Handy–Bessis bounds for the well 0.5x⁸ + 0.25x⁴

A particle on the whole line has H = ½p² + V, with V = 0.5x⁸ + 0.25x⁴ and ħ = m = 1. Bound the lowest level, E₀.

Bounds, including derived ones, are rounded outwards (lower ones down, upper ones up). Widths come from the printed numbers.

The lowest state has no node, so μₜ = ∫xᵗψ dx are the moments of a positive measure. For a test function h, (H − E)h = R with
  R = −0.5h″ + (0.5x⁸ + 0.25x⁴ − E)h.
At E = E₀, ∫Rψ dx = 0. Taking h = xᵗ for even t gives
  0.5μₜ₊₈ + 0.25μₜ₊₄ − Eμₜ − 0.5t(t − 1)μₜ₋₂ = 0
With μ₀ = 1, in terms of E, μ₂, μ₄ and μ₆,
  μ₈ = 2E − 0.5μ₄
  μ₁₀ = 2 + 2Eμ₂ − 0.5μ₆
  μ₁₂ = −E + 12μ₂ + 0.25μ₄ + 2Eμ₄
  μ₁₄ = −1 − Eμ₂ + 30μ₄ + 0.25μ₆ + 2Eμ₆
  μ₁₆ = 0.5E + 4E² − 6μ₂ − 0.125μ₄ − 2Eμ₄ + 56μ₆

Their Hankel matrix must be positive. For instance,
  μ₄μ₈ − μ₆² = 2Eμ₄ − 0.5μ₄² − μ₆² ≥ 0
  μ₆μ₁₀ − μ₈² = −4E² + 2Eμ₄ + 2μ₆ + 2Eμ₂μ₆ − 0.25μ₄² − 0.5μ₆² ≥ 0
Where that fails, some h has R > 0, which the integral above forbids at E₀. At E = 0.5,
  h = x⁴ − 6x² + 9.7
  h″ = 12x² − 12
  R = 0.5x¹² − 3x¹⁰ + 5.1x⁸ − 1.5x⁶ + 1.925x⁴ − 3x² + 1.15
R is positive, with minimum 0.16 at x ≈ ±0.747. As h > 0 too, the local energy E + R/h exceeds E, and E₀ > 0.5 (Barta).
At E = 0.6,
  h = x⁶ + 5x⁴ − 46x² + 75
  h″ = 30x⁴ + 60x² − 92
  R = 0.5x¹⁴ + 2.5x¹² − 22.75x¹⁰ + 38.75x⁸ − 12.1x⁶ + 0.75x⁴ − 2.4x² + 1
R is positive, with minimum 0.15 at x ≈ ±0.649. Also h > 0, so E₀ > 0.6.
At E = 0.85,
  h = x⁶ − 14x⁴ + 65x² − 80
  h″ = 30x⁴ − 168x² + 130
  R = 0.5x¹⁴ − 7x¹² + 32.75x¹⁰ − 43.5x⁸ + 15.4x⁶ − 23.1x⁴ + 28.75x² + 3
R is positive, with minimum 1.7 at x ≈ ±1.16. Here h changes sign at x ≈ ±1.38. Kept only where h < 0, so that hR < 0, the test function is a trial state of energy below E, so E₀ < 0.85.
At E = 0.69,
  h = x⁸ − 5.6x⁶ − 10x⁴ + 106x² − 155
  h″ = 56x⁶ − 168x⁴ − 120x² + 212
  R = 0.5x¹⁶ − 2.8x¹⁴ − 4.75x¹² + 51.6x¹⁰ − 80.69x⁸ + 2.364x⁶ + 52.15x⁴ − 13.14x² + 0.95
R is positive, with minimum 0.11 at x ≈ ±0.362. Here h changes sign at x ≈ ±1.60, so E₀ < 0.69.
The table has the best bounds found as more moments are used, each with an exactly checked h. Diagonalization guides the search for E. The interval's width is relative to the first excitation energy, E₁ − E₀ ≈ 1.86.

moments up to | largest parity block | E₀ | width | seconds
x⁸ | 3 | ≥ −0.01 | — | 0.03
x¹⁰ | 3 | ≥ −0.01 | — | 0.03
x¹² | 4 | ≥ 0.54 | — | 0.03
x¹⁴ | 4 | [0.618, 0.80] | 0.098 | 0.04
x¹⁶ | 5 | [0.618, 0.684] | 0.035 | 0.04
x²⁰ | 6 | [0.6546, 0.671] | 0.0088 | 0.05
x²⁴ | 7 | [0.6556, 0.65952] | 0.0021 | 0.07
x²⁸ | 8 | [0.65892, 0.65946] | 2.9×10⁻⁴ | 0.07
x³² | 9 | [0.65896, 0.659052] | 4.9×10⁻⁵ | 0.09
x⁴⁰ | 11 | [0.6590248, 0.6590264] | 8.6×10⁻⁷ | 0.1

Any positive factor may multiply both the measure and the test function, which changes the recursion. With moments up to x¹⁴, and factors scaled to the diagonalized state's size:

factor | E₀ | width
exp(−0.4x²) | [0.612, 0.84] | 0.12
exp(−x²) | [0.52, 0.709] | 0.10
exp(−2x²) | [0.59, 0.80] | 0.11
exp(−0.3x⁴) | [0.49, 0.72] | 0.12
exp(−0.7x⁴) | [−34.04, 0.75] | 19
exp(−2x⁴) | ≤ 1.09 | —

None of these factors narrows the interval.

E₀ is concave in the coefficient of x⁸ in V, with slope ⟨x⁸⟩. The same method gives E₀ ≥ 0.6480932 at 0.45 and E₀ ≥ 0.6692032 at 0.55. The chords to E₀ ≤ 0.6590264 at 0.5 put ⟨x⁸⟩ in [0.203, 0.219], and diagonalization gives 0.211.

Perturbation theory about the oscillator 2x², whose lowest state is exp(−x²), multiplies that state by 1 + h₁ + h₂ + …, with
  h₁ = (381x² − 258x⁴ − 112x⁶ − 48x⁸)/1536
  h₂ = (135200520x² + 91827225x⁴ + 43053780x⁶ + 20692140x⁸ + 7709856x¹⁰ + 2757440x¹² + 560640x¹⁴ + 80640x¹⁶)/165150720
Its partial sums, of the terms as rounded, compare with the best bounds on E₀ as follows.

order | energy term | sum | (sum − nearer bound)/(E₁ − E₀)
0 and 1 | 385/512 ≈ 0.7520 | 0.7520 | 0.050
2 | ≈ −0.8186 | −0.0666 | −0.39
3 | ≈ 21.4741 | 21.4075 | 11

Let E* be the lowest level for odd states. With test functions x h,
  R = −0.5h″ − x⁻¹h′ + (0.5x⁸ + 0.25x⁴ − E)h
  0.5μₜ₊₈ + 0.25μₜ₊₄ − Eμₜ − 0.5t(t + 1)μₜ₋₂ = 0
  μ₈ = 2E − 0.5μ₄
  μ₁₀ = 6 + 2Eμ₂ − 0.5μ₆
  μ₁₂ = −E + 20μ₂ + 0.25μ₄ + 2Eμ₄
At E = 2.44,
  h = x¹⁰ − 12x⁸ + 20x⁶ + 260x⁴ − 1190x² + 1462
  h′ = 10x⁹ − 96x⁷ + 120x⁵ + 1040x³ − 2380x
  h″ = 90x⁸ − 672x⁶ + 600x⁴ + 3120x² − 2380
  R = 0.5x¹⁸ − 6x¹⁶ + 10.25x¹⁴ + 127x¹² − 592.44x¹⁰ + 770.28x⁸ + 85.7x⁶ − 688.9x⁴ + 303.6x² + 2.72
R is positive, with minimum 2.7 at x = 0. Also h > 0, so E* > 2.44.
At E = 2.58,
  h = x⁸ − 52x⁴ + 212x² − 247.6
  h′ = 8x⁷ − 208x³ + 424x
  h″ = 56x⁶ − 624x² + 424
  R = 0.5x¹⁶ − 25.75x¹² + 106x¹⁰ − 139.38x⁸ + 17x⁶ + 72.26x⁴ − 26.96x² + 2.808
R is positive, with minimum 0.25 at x ≈ ±0.444. Here h changes sign at x ≈ ±1.68, so E* < 2.58.
Moments up to x⁴⁰ put E* in [2.5187646, 2.518771], and E* − E₀ in [1.8597382, 1.8597462].